Anticommuting sets for an Ising model with Dzyaloshinskii–Moriya terms on two triangles that share a side

Each site has a spin ½ with Pauli matrices X, Y, Z, and a string is a product of these. Enclose the lowest eigenvalue E₀ of
  (a) H = −Z₁Z₂ − Z₁Z₃ − Z₂Z₃ − Z₂Z₄ − Z₃Z₄ + X₁Z₂ − Z₁X₂ + 2X₁Z₃ − 2Z₁X₃ + X₂Z₃ − Z₂X₃ + X₂Z₄ − Z₂X₄ + 2X₃Z₄ − 2Z₃X₄
  (b) H = 3Z₁Z₂ − 3Z₁Z₃ + 3Z₂Z₃ − 3Z₂Z₄ + 3Z₃Z₄ + X₁Z₂ − Z₁X₂ + X₁Z₃ − Z₁X₃ + 2X₂Z₃ − 2Z₂X₃ + X₂Z₄ − Z₂X₄ + X₃Z₄ − Z₃X₄

Bounds are rounded outwards (lower ones down, upper ones up). Percentages come from the rounded numbers as printed.

(a) Giving each term its own lowest eigenvalue, E₀ ≥ −19. These terms anticommute:
  Z₁Z₂ with X₁Z₂, Z₁X₂, X₁Z₃, X₂Z₃, X₂Z₄
  Z₁Z₃ with X₁Z₂, X₁Z₃, Z₁X₃, Z₂X₃, X₃Z₄
  Z₂Z₃ with Z₁X₂, Z₁X₃, X₂Z₃, Z₂X₃, X₂Z₄, X₃Z₄
  Z₂Z₄ with Z₁X₂, X₂Z₃, X₂Z₄, Z₂X₄, Z₃X₄
  Z₃Z₄ with Z₁X₃, Z₂X₃, Z₂X₄, X₃Z₄, Z₃X₄
  X₁Z₂ with Z₁X₃, X₂Z₃, X₂Z₄
  Z₁X₂ with X₁Z₃, Z₂X₃, Z₂X₄
  X₁Z₃ with Z₂X₃, X₃Z₄
  Z₁X₃ with X₂Z₃, Z₃X₄
  X₂Z₃ with Z₂X₄, X₃Z₄
  Z₂X₃ with X₂Z₄, Z₃X₄
  X₂Z₄ with Z₃X₄
  Z₂X₄ with X₃Z₄
A sum Σ aP of mutually anticommuting strings squares to Σ a², so it is at least −√(Σ a²). Splitting the terms into such groups,
  −Z₁X₂ − Z₂X₃ − Z₂Z₃ ≥ −√(1 + 1 + 1) = −√3
  X₁Z₂ − Z₁Z₂ + X₂Z₄ ≥ −√(1 + 1 + 1) = −√3
  −2Z₁X₃ − 2Z₃X₄ − Z₃Z₄ ≥ −√(4 + 4 + 1) = −3
  2X₁Z₃ − Z₁Z₃ + 2X₃Z₄ ≥ −√(4 + 1 + 4) = −3
  X₂Z₃ − Z₂X₄ − Z₂Z₄ ≥ −√(1 + 1 + 1) = −√3
and E₀ ≥ −6 − 3√3 ≥ −11.1962.

Putting a = ⟨P⟩ gives Σ⟨P⟩² ≤ 1 on any such set. These inequalities can be added with weights, even where the sets overlap. The weighted sets
  1 × {Z₁X₂, X₁Z₃, Z₂X₃}
  3 × {Z₁Z₂, Z₁X₂, X₁Z₃}
  2 × {Z₁Z₃, X₁Z₂, Z₁X₃}
  1 × {Z₁Z₃, X₁Z₃, Z₂X₃}
  1 × {X₁Z₂, Z₁X₃, X₂Z₃}
  1 × {Z₂Z₃, Z₁X₃, X₂Z₃}
  1 × {Z₂X₃, X₂Z₄, Z₃X₄}
  3 × {Z₂Z₄, X₂Z₄, Z₃X₄}
  1 × {Z₁Z₃, X₁Z₃, X₃Z₄}
  1 × {X₂Z₃, Z₂X₄, X₃Z₄}
  2 × {Z₂Z₃, X₂Z₃, X₃Z₄}
  2 × {Z₃Z₄, Z₁X₃, Z₃X₄}
  2 × {Z₃Z₄, Z₂X₄, X₃Z₄}
add up to 3⟨Z₁Z₂⟩² + 4⟨Z₁Z₃⟩² + 3⟨Z₂Z₃⟩² + 3⟨Z₂Z₄⟩² + 4⟨Z₃Z₄⟩² + 3⟨X₁Z₂⟩² + 4⟨Z₁X₂⟩² + 6⟨X₁Z₃⟩² + 6⟨Z₁X₃⟩² + 5⟨X₂Z₃⟩² + 3⟨Z₂X₃⟩² + 4⟨X₂Z₄⟩² + 3⟨Z₂X₄⟩² + 6⟨X₃Z₄⟩² + 6⟨Z₃X₄⟩² ≤ 21. By Cauchy–Schwarz, with each squared coupling divided by its coefficient in that sum,
  ⟨H⟩² ≤ 21·(1/3 + 1/4 + 1/3 + 1/3 + 1/4 + 1/3 + 1/4 + 4/6 + 4/6 + 1/5 + 1/3 + 1/4 + 1/3 + 4/6 + 4/6) = 616/5,
so E₀ ≥ −11.0996.

For an upper bound, start from the state with Z₁X₂ = Z₃X₄ = 1, X₁Z₂ = X₃Z₄ = −1. With c = cos θ and s = sin θ, U = exp(iθG/2) has U†PU = cP + i·sPG if P anticommutes with G. Apply U in turn for
  G = Z₂Y₃Z₄, c₁ = 3/5, s₁ = −4/5
  G = Y₁Z₂X₃, c₂ = 4/5, s₂ = −3/5
  G = Y₁, c₃ = 12/13, s₃ = −5/13
  G = Y₃, c₄ = 24/25, s₄ = −7/25
Only products of the fixed strings have nonzero means in the starting state, so ⟨Z₁Z₂⟩ = −c₂s₃ = 4/13, ⟨Z₁Z₃⟩ = s₁s₃c₄ − s₂c₃s₄ = 228/1625, ⟨Z₂Z₃⟩ = −s₁c₂c₄ = 384/625, ⟨Z₂Z₄⟩ = 0, ⟨Z₃Z₄⟩ = −c₁s₄ = 21/125, ⟨X₁Z₂⟩ = −c₂c₃ = −48/65, ⟨Z₁X₂⟩ = c₁c₃ = 36/65, ⟨X₁Z₃⟩ = s₁c₃c₄ + s₂s₃s₄ = −1257/1625, ⟨Z₁X₃⟩ = −s₂c₃c₄ − s₁s₃s₄ = 1004/1625, ⟨X₂Z₃⟩ = −c₁s₂s₄ = −63/625, ⟨Z₂X₃⟩ = s₁c₂s₄ = 112/625, ⟨X₂Z₄⟩ = s₂ = −3/5, ⟨Z₂X₄⟩ = −s₁ = 4/5, ⟨X₃Z₄⟩ = −c₁c₄ = −72/125, ⟨Z₃X₄⟩ = c₂c₄ = 96/125. This gives ⟨H⟩ = −4/13 − 228/1625 − 384/625 − 21/125 − 48/65 − 36/65 + 2·(−1257/1625) − 2·(1004/1625) − 63/625 − 112/625 − 3/5 − 4/5 + 2·(−72/125) − 2·(96/125) ≤ −9.6734.

Hence −11.0996 ≤ E₀ ≤ −9.6734, a gap of 15% of the trial energy's depth below the spectrum's mean (at 0). Numerically (uncertified) E₀ ≈ −9.8662, so the lower bound has 86% of the slack. In the numerical ground state the sets have Σ⟨P⟩² ≈ 0.83, 0.99, 0.85, 0.73, 0.83, 0.81, 0.90, 0.89, 0.89, 0.90, 0.72, 0.99, 0.99. Equality in the bound would need, among other things, ⟨Z₂Z₄⟩ ≈ 0.63, ⟨Z₂X₃⟩ ≈ 0.63 and ⟨X₃Z₄⟩ ≈ −0.63, where that state has 0.17, 0.20 and −0.45.

(b) Term by term, E₀ ≥ −27. Grouping the terms,
  −Z₁X₂ − 2Z₂X₃ + 3Z₂Z₃ ≥ −√(1 + 4 + 9) = −√14
  X₁Z₂ + 3Z₁Z₂ + X₂Z₄ ≥ −√(1 + 9 + 1) = −√11
  −Z₁X₃ − Z₃X₄ + 3Z₃Z₄ ≥ −√(1 + 1 + 9) = −√11
  X₁Z₃ − 3Z₁Z₃ + X₃Z₄ ≥ −√(1 + 9 + 1) = −√11
  2X₂Z₃ − Z₂X₄ − 3Z₂Z₄ ≥ −√(4 + 1 + 9) = −√14
and E₀ ≥ −3√11 − 2√14 ≥ −17.4332.

The weighted sets
  1 × {Z₁Z₂, Z₁X₂, X₁Z₃}
  1 × {Z₁Z₃, X₁Z₂, Z₁X₃}
  3 × {Z₁Z₃, X₁Z₃, Z₂X₃}
  3 × {Z₁Z₂, X₁Z₂, X₂Z₃}
  2 × {Z₂Z₃, Z₁X₂, Z₂X₃}
  2 × {Z₂Z₃, Z₁X₃, X₂Z₃}
  1 × {Z₂Z₄, X₂Z₃, Z₂X₄}
  3 × {Z₂Z₄, X₂Z₄, Z₃X₄}
  1 × {Z₃Z₄, Z₂X₃, Z₃X₄}
  3 × {Z₃Z₄, Z₂X₄, X₃Z₄}
add up to 4⟨Z₁Z₂⟩² + 4⟨Z₁Z₃⟩² + 4⟨Z₂Z₃⟩² + 4⟨Z₂Z₄⟩² + 4⟨Z₃Z₄⟩² + 4⟨X₁Z₂⟩² + 3⟨Z₁X₂⟩² + 4⟨X₁Z₃⟩² + 3⟨Z₁X₃⟩² + 6⟨X₂Z₃⟩² + 6⟨Z₂X₃⟩² + 3⟨X₂Z₄⟩² + 4⟨Z₂X₄⟩² + 3⟨X₃Z₄⟩² + 4⟨Z₃X₄⟩² ≤ 20. By Cauchy–Schwarz,
  ⟨H⟩² ≤ 20·(9/4 + 9/4 + 9/4 + 9/4 + 9/4 + 1/4 + 1/3 + 1/4 + 1/3 + 4/6 + 4/6 + 1/3 + 1/4 + 1/3 + 1/4) = 895/3,
so E₀ ≥ −17.2724.

For an upper bound, take the uniform mixture with Z₁Z₂ = Z₃Z₄ = −1, Z₁Z₃ = 1. Only products of the fixed strings have nonzero means, so ⟨Z₂Z₃⟩ = −1, ⟨Z₂Z₄⟩ = 1, ⟨X₁Z₂⟩ = ⟨Z₁X₂⟩ = ⟨X₁Z₃⟩ = ⟨Z₁X₃⟩ = ⟨X₂Z₃⟩ = ⟨Z₂X₃⟩ = ⟨X₂Z₄⟩ = ⟨Z₂X₄⟩ = ⟨X₃Z₄⟩ = ⟨Z₃X₄⟩ = 0. This gives ⟨H⟩ = 3·(−1) − 3 + 3·(−1) − 3 + 3·(−1) = −15.

Hence −17.2724 ≤ E₀ ≤ −15, a gap of 15% of the trial energy's depth below the spectrum's mean (at 0). Numerically E₀ ≈ −15.0000, so the lower bound has all of the slack.